Blume–Capel model on the triangular lattice, with J₁, J₂, J₃, J₄, h and D

The infinite triangular lattice consists of the integer points (x, y), with metric R² = x² + xy + y². Each site has a spin S = 0 or ±1, and H = Σ J SᵢSⱼ + Σ D Sᵢ² − Σ h Sᵢ, counting each pair once, with couplings labelled by symmetry class.

class | R² | example | pairs per site
1 | 1 | (0,0) to (1,0) | 3
2 | 3 | (0,0) to (1,1) | 3
3 | 4 | (0,0) to (2,0) | 3
4 | 7 | (0,0) to (2,1) | 6

Bound the ground-state energy per site, E₀, for (J₁, J₂, J₃, J₄, h, D) = (6, 1, 1, −1, 33, 14), (3, −1, 1, −2, 12, 12), (10, −2, 2, −3, 33, 1) and (12, 4, 1, −1, 28, 18).

With spatial averages M = ⟨S⟩, Q = ⟨S²⟩ and C = ⟨SᵢSⱼ⟩, the energy per site is E = 3J₁C₁ + 3J₂C₂ + 3J₃C₃ + 6J₄C₄ − hM + DQ. An inequality that holds in every state of a small cluster can be averaged over all the cluster's symmetry images. That makes it a linear constraint on these moments in any configuration, periodic or not. Below, a, b, c, … are the values on a cluster's sites, in order, and brackets give the classes of their pairs. Each step adds a constraint that the last optimum violates, and minimizes E again. The steps were picked from a wider search, with the final certificate known.

For (6, 1, 1, −1, 33, 14), E = −33M + 14Q + 18C₁ + 3C₂ + 3C₃ − 6C₄. Term by term, E ≥ −63 at the moments (M, Q, C₁, C₂, C₃, C₄) = (1, 0, −1, −1, −1, 1).
On the site a (0,0), the integer N = a has ⟨N⟩ = M and ⟨N²⟩ = Q, so N(N−1) ≥ 0 gives L₁ = −M + Q ≥ 0. It was −1 at the last optimum; now linear programming gives E ≥ −49 at (1, 1, −1, −1, −1, 1).
On (0,0), (1,0) [in class 1], (a+b)(a+b−1) ≥ 0 gives L₂ = −M + Q + C₁ ≥ 0. It was −1; now E ≥ −31 at (1, 1, 0, −1, −1, 1).
On (0,0), (2,0) [in class 3], (a+b−1)(a+b−2) ≥ 0 gives L₃ = 1 − 3M + Q + C₃ ≥ 0. It was −2; now E ≥ −25 at (1, 1, 0, −1, 1, 1).
On (0,0), (1,1) [in class 2], (a+b−1)(a+b−2) ≥ 0 gives L₄ = 1 − 3M + Q + C₂ ≥ 0. It was −2; now E ≥ −21 at (1/3, 1, −2/3, −1, −1, 1).
On the sites of L₄, (a+b)(a+b−1) ≥ 0 gives L₅ = −M + Q + C₂ ≥ 0. It was −1/3; now E ≥ −41/2 at (1/2, 1, −1/2, −1/2, −1/2, 1).
On the triangle a (0,0), b (2,1), c (1,2) [bc in class 1; ab, ac in 4], (b+c−a)(b+c−a−1) ≥ 0 gives L₆ = −M + 3Q + 2C₁ − 4C₄ ≥ 0. It was −5/2; now E ≥ −67/4 at (1/2, 1, −1/2, −1/2, −1/2, 3/8).
On a (−1,−1), b (0,0), c (1,0), d (0,1) [bc, bd, cd in 1; ab in 2; ac, ad in 4], N = b+c+d−a has ⟨N⟩ = 2M and ⟨N²⟩ = 4Q + 6C₁ − 2C₂ − 4C₄, so (N−1)(N−2) ≥ 0 gives L₇ = 1 − 3M + 2Q + 3C₁ − C₂ − 2C₄ ≥ 0. It was −1/4; now E ≥ −16 at (1/2, 1, −1/2, −1/2, −1/2, 1/4).
On a (0,0), b (1,0), c (2,0), d (0,1), e (1,1) [ab, ad, bc, bd, be, ce, de in 1; ae, cd in 2; ac in 3], N = a+b+c+d+e has ⟨N⟩ = 5M and ⟨N²⟩ = 5Q + 14C₁ + 4C₂ + 2C₃, so (N−2)(N−3) ≥ 0 gives L₈ = 6 − 25M + 5Q + 14C₁ + 4C₂ + 2C₃ ≥ 0. It was −23/2; now E ≥ −22/3 at (1/3, 1/3, 0, 1/3, −1/3, 1/6).
On a (0,0), b (1,0), c (2,0), d (0,1), e (0,2) [ab, ad, bc, bd, de in 1; be, cd in 2; ac, ae, ce in 3], N = a+b+c+d+e has ⟨N⟩ = 5M and ⟨N²⟩ = 5Q + 10C₁ + 4C₂ + 6C₃, so (N−2)(N−3) ≥ 0 gives L₉ = 6 − 25M + 5Q + 10C₁ + 4C₂ + 6C₃ ≥ 0. It was −4/3; now E ≥ −7 at (7/10, 7/10, 2/5, 2/5, 2/5, 11/20).
The certificate is E + 7 = 4L₁ + L₆ + L₇ + (3/4)L₈ + (1/4)L₉, in which no term is negative. From above, a search of periodic cells suggests S = +1 where x − y ≡ 0, 1 mod 4; otherwise S = 0 (4-site cell). Per cell SᵢSⱼ sums to 2 over 12, 4 over 12, 2 over 12 and 8 over 24 pairs, and the moments are (1/2, 1/2, 1/6, 1/3, 1/6, 1/3), so E₀ = −7.
Relative to the ordering energy (a uniformly random configuration’s energy minus this one’s), 28/3 + 7 = 49/3, the gap went 343%, 257%, 147%, 110%, 86%, 83%, 60%, 55%, 2.0%, 0, and dropping one constraint reopens it to 6.6% (L₁), 6.1% (L₆), 6.1% (L₇), 16% (L₈) or 2.0% (L₉). The simpler choice of S = 0 where x − y ≡ 0 mod 3; otherwise S = +1 (3-site √3×√3 cell) has moments (2/3, 2/3, 1/3, 2/3, 1/3, 1/3), so the certificate's nonzero terms are L₆ = 2/3, L₈ = 2/3 and L₉ = 2/3, and it lies 2/3 + (3/4)·(2/3) + (1/4)·(2/3) = 4/3 above the lower bound.

For (3, −1, 1, −2, 12, 12), E = −12M + 12Q + 9C₁ − 3C₂ + 3C₃ − 12C₄. With L₁ to L₉, E ≥ −6 at (0, 0, 0, 1, −1, 0).
On the sites of L₃, (a+b)(a+b−1) ≥ 0 gives L₁₀ = −M + Q + C₃ ≥ 0. It was −1; now E ≥ −39/8 at (1/2, 1, 3/8, 1, −1/2, 13/16).
On a (0,0), b (1,0), c (2,0), d (−1,2), e (1,2) [ab, bc in 1; ad, ce in 2; ac, bd, be, de in 3; ae, cd in 4], N = b+d+e−a−c has ⟨N⟩ = M and ⟨N²⟩ = 5Q − 4C₁ − 4C₂ + 8C₃ − 4C₄, so N(N−1) ≥ 0 gives L₁₁ = −M + 5Q − 4C₁ − 4C₂ + 8C₃ − 4C₄ ≥ 0. It was −33/4; now E ≥ −192/61 at (40/61, 40/61, 22/61, 25/61, 19/61, 31/61).
On a (0,0), b (1,0), c (2,0), d (0,1), e (1,1), f (0,2) [ab, ad, bc, bd, be, ce, de, df, ef in 1; ae, bf, cd in 2; ac, af, cf in 3], N = a+b+c+d+e+f has ⟨N⟩ = 6M and ⟨N²⟩ = 6Q + 18C₁ + 6C₂ + 6C₃, so (N−4)(N−5) ≥ 0 gives L₁₂ = 10 − 27M + 3Q + 9C₁ + 3C₂ + 3C₃ ≥ 0. It was −20/61; now E ≥ −28/9 at (20/27, 20/27, 14/27, 5/9, 13/27, 17/27).
The certificate is E + 28/9 = L₁ + (5/3)L₆ + 2L₇ + (1/3)L₁₁ + (1/9)L₁₂. Take S = 0 at (2,−1), (−1,0), (0,0), (4,0), (1,1), (1,2), (0,4); otherwise S = +1, with periods (3,3), (−3,6) (27-site 3√3×3√3 cell). Per cell SᵢSⱼ sums to 42 over 81, 45 over 81, 39 over 81 and 102 over 162 pairs, which matches the optimum, so E₀ = −28/9.
Relative to the ordering energy, 8 + 28/9 = 100/9, the gap went 26%, 16%, 0.33%, 0, and dropping one constraint reopens it to 1.5% (L₁), 43% (L₆), 18% (L₇), 16% (L₁₁) or 0.33% (L₁₂). The simpler choice of S = +1 everywhere has moments (1, 1, 1, 1, 1, 1), so the certificate's nonzero term is L₁₂ = 1, and it lies (1/9)·1 = 1/9 above the lower bound.

For (10, −2, 2, −3, 33, 1), E = −33M + Q + 30C₁ − 6C₂ + 6C₃ − 18C₄. With L₁ to L₁₂, E ≥ −169/5 at (−1/5, 1, −1, 0, −1, 3/10).
On the sites of L₆, −ab − ac + bc ≥ −1 in all 3³ states, so L₁₃ = 1 + C₁ − 2C₄ ≥ 0. It was −3/5; now E ≥ −1732/53 at (−7/53, 1, −1, 21/53, −50/53, 0).
On a (−1,−1), b (0,0), c (1,0), d (0,1), add these lines, whose means follow the arrows:
  a − (b + c + d) → −2M
  bc + bd + cd → 3C₁
  −ab → −C₂
  −(ac + ad) → −2C₄
Over 3⁴ states the least sum is −2, so L₁₄ = 2 − 2M + 3C₁ − C₂ − 2C₄ ≥ 0. It was −60/53; now E ≥ −2576/107 at (197/321, 1, 29/107, 101/321, 20/321, 68/107).
On the sites of L₃, −a − b + ab ≥ −1 in all 3² states, so L₁₅ = 1 − 2M + C₃ ≥ 0. It was −53/321; now E ≥ −481/20 at (3/10, 1, −3/20, 1/10, −2/5, 17/40).
On a (0,0), b (1,0), c (2,0), d (0,1), e (1,1), f (0,2), add:
  −3(a + b + c + d + e + f) → −18M
  ab + ad + bc + bd + be + ce + de + df + ef → 9C₁
  ae + bf + cd → 3C₂
  ac + af + cf → 3C₃
Over 3⁶ states the least sum is −7, so L₁₆ = 7 − 18M + 9C₁ + 3C₂ + 3C₃ ≥ 0. It was −13/20; now E ≥ −728/31 at (37/93, 1, 1/93, 7/31, −19/93, 47/93).
On a (0,0), b (1,0), c (2,0), d (−1,2), e (1,2), add:
  a² + c² + d² + e² → 4Q
  −(ab + bc) → −2C₁
  −2(ad + ce) → −4C₂
  2(ac + de) + bd + be → 6C₃
  −2(ae + cd) → −4C₄
Over 3⁵ states the least sum is 0, so L₁₇ = 2Q − C₁ − 2C₂ + 3C₃ − 2C₄ ≥ 0. It was −8/93; now E ≥ −164/7 at (3/7, 1, 1/21, 5/21, −1/7, 11/21).
On the sites of L₁₇, add:
  −(ab + bc) → −2C₁
  −(ad + ce) → −2C₂
  ac + bd + be + de → 4C₃
  −(ae + cd) → −2C₄
Over 3⁵ states the least sum is −2, so L₁₈ = 1 − C₁ − C₂ + 2C₃ − C₄ ≥ 0. It was −2/21; now E ≥ −632/27 at (13/27, 25/27, 1/9, 7/27, −1/27, 5/9).
The certificate is E + 632/27 = (19/18)L₁₃ + (22/3)L₁₄ + (3/2)L₁₅ + (23/27)L₁₆ + (1/2)L₁₇ + (2/9)L₁₈. Take S = −1 at (2,−1), (−1,0), (0,0), (4,0), (1,1), (1,2), (0,4); otherwise S = +1, with periods (3,3), (−3,6) (27-site 3√3×3√3 cell). Per cell SᵢSⱼ sums to 9 over 81, 21 over 81, −3 over 81 and 90 over 162 pairs, and the moments are (13/27, 1, 1/9, 7/27, −1/27, 5/9), so −632/27 ≤ E₀ ≤ −70/3. The gap, (1/2)·(4/27) = 2/27, comes from L₁₇ = 4/27. The search did not close it.
Relative to the ordering energy, 2/3 + 70/3 = 24, the gap went 44%, 39%, 3.1%, 3.0%, 0.63%, 0.40%, 0.31%, and dropping one constraint widens it to 1.0% (L₁₃), 32% (L₁₄), 0.97% (L₁₅), 2.4% (L₁₆), 0.43% (L₁₇) or 0.40% (L₁₈). The simpler choice of S = −1 where 2x − y ≡ 0 mod 7; otherwise S = +1 (7-site √7×√7 cell) has moments (5/7, 1, 3/7, 3/7, 3/7, 5/7), so the certificate's nonzero terms are L₁₆ = 4/7, L₁₇ = 4/7 and L₁₈ = 2/7, and it lies (23/27)·(4/7) + (1/2)·(4/7) + (2/9)·(2/7) = 158/189 above the lower bound.

For (12, 4, 1, −1, 28, 18), E = −28M + 18Q + 36C₁ + 12C₂ + 3C₃ − 6C₄. With L₁ to L₁₈, E ≥ −57/2 at (−9/20, 11/20, −1, −1, −1, 0).
On a (0,−1), b (1,0), c (2,0), d (0,1), e (1,1) [bc, bd, be, ce, de in 1; ab, cd in 2; ad in 3; ac, ae in 4], N = b+c+d+e−a has ⟨N⟩ = 3M and ⟨N²⟩ = 5Q + 10C₁ − 2C₃ − 4C₄, so N(N−1) ≥ 0 gives L₁₉ = −3M + 5Q + 10C₁ − 2C₃ − 4C₄ ≥ 0. It was −39/10; now E ≥ −453/20 at (−9/20, 11/20, −1, −1, −1, −39/40).
On the centred hexagon a (1,0), b (2,0), c (0,1), d (1,1), e (2,1), f (0,2), g (1,2) [ab, ac, ad, bd, be, cd, cf, de, df, dg, eg, fg in 1; ae, af, bc, bg, cg, ef in 2; ag, bf, ce in 3], N = a+b+c+d+e+f+g has ⟨N⟩ = 7M and ⟨N²⟩ = 7Q + 24C₁ + 12C₂ + 6C₃, so (N−1)(N−2) ≥ 0 gives L₂₀ = 2 − 21M + 7Q + 24C₁ + 12C₂ + 6C₃ ≥ 0. It was −267/10; now E ≥ −13/7 at (1/7, 1/7, 0, 0, 0, 1/14).
The certificate is E + 13/7 = (47/14)L₁ + (6/7)L₅ + (9/56)L₆ + (3/28)L₁₀ + (75/56)L₁₉ + (13/14)L₂₀. Take S = +1 where 2x − y ≡ 0 mod 7; otherwise S = 0 (7-site √7×√7 cell). Per cell SᵢSⱼ sums to 0 over 21, 0 over 21, 0 over 21 and 3 over 42 pairs, which matches the optimum, so E₀ = −13/7.
Relative to the ordering energy, 12 + 13/7 = 97/7, the gap went 192%, 150%, 0, and dropping one constraint reopens it to 1.5% (L₁), 5.5% (L₅), 0.83% (L₆), 48% (L₁₉) or 150% (L₂₀). Dropping just L₁₀ costs nothing. As C₃ = −L₁ + L₁₀, any configuration within ε of E₀ has −(14/47)ε ≤ C₃ ≤ (28/3)ε.

The searches whose results were kept took 0.9 s.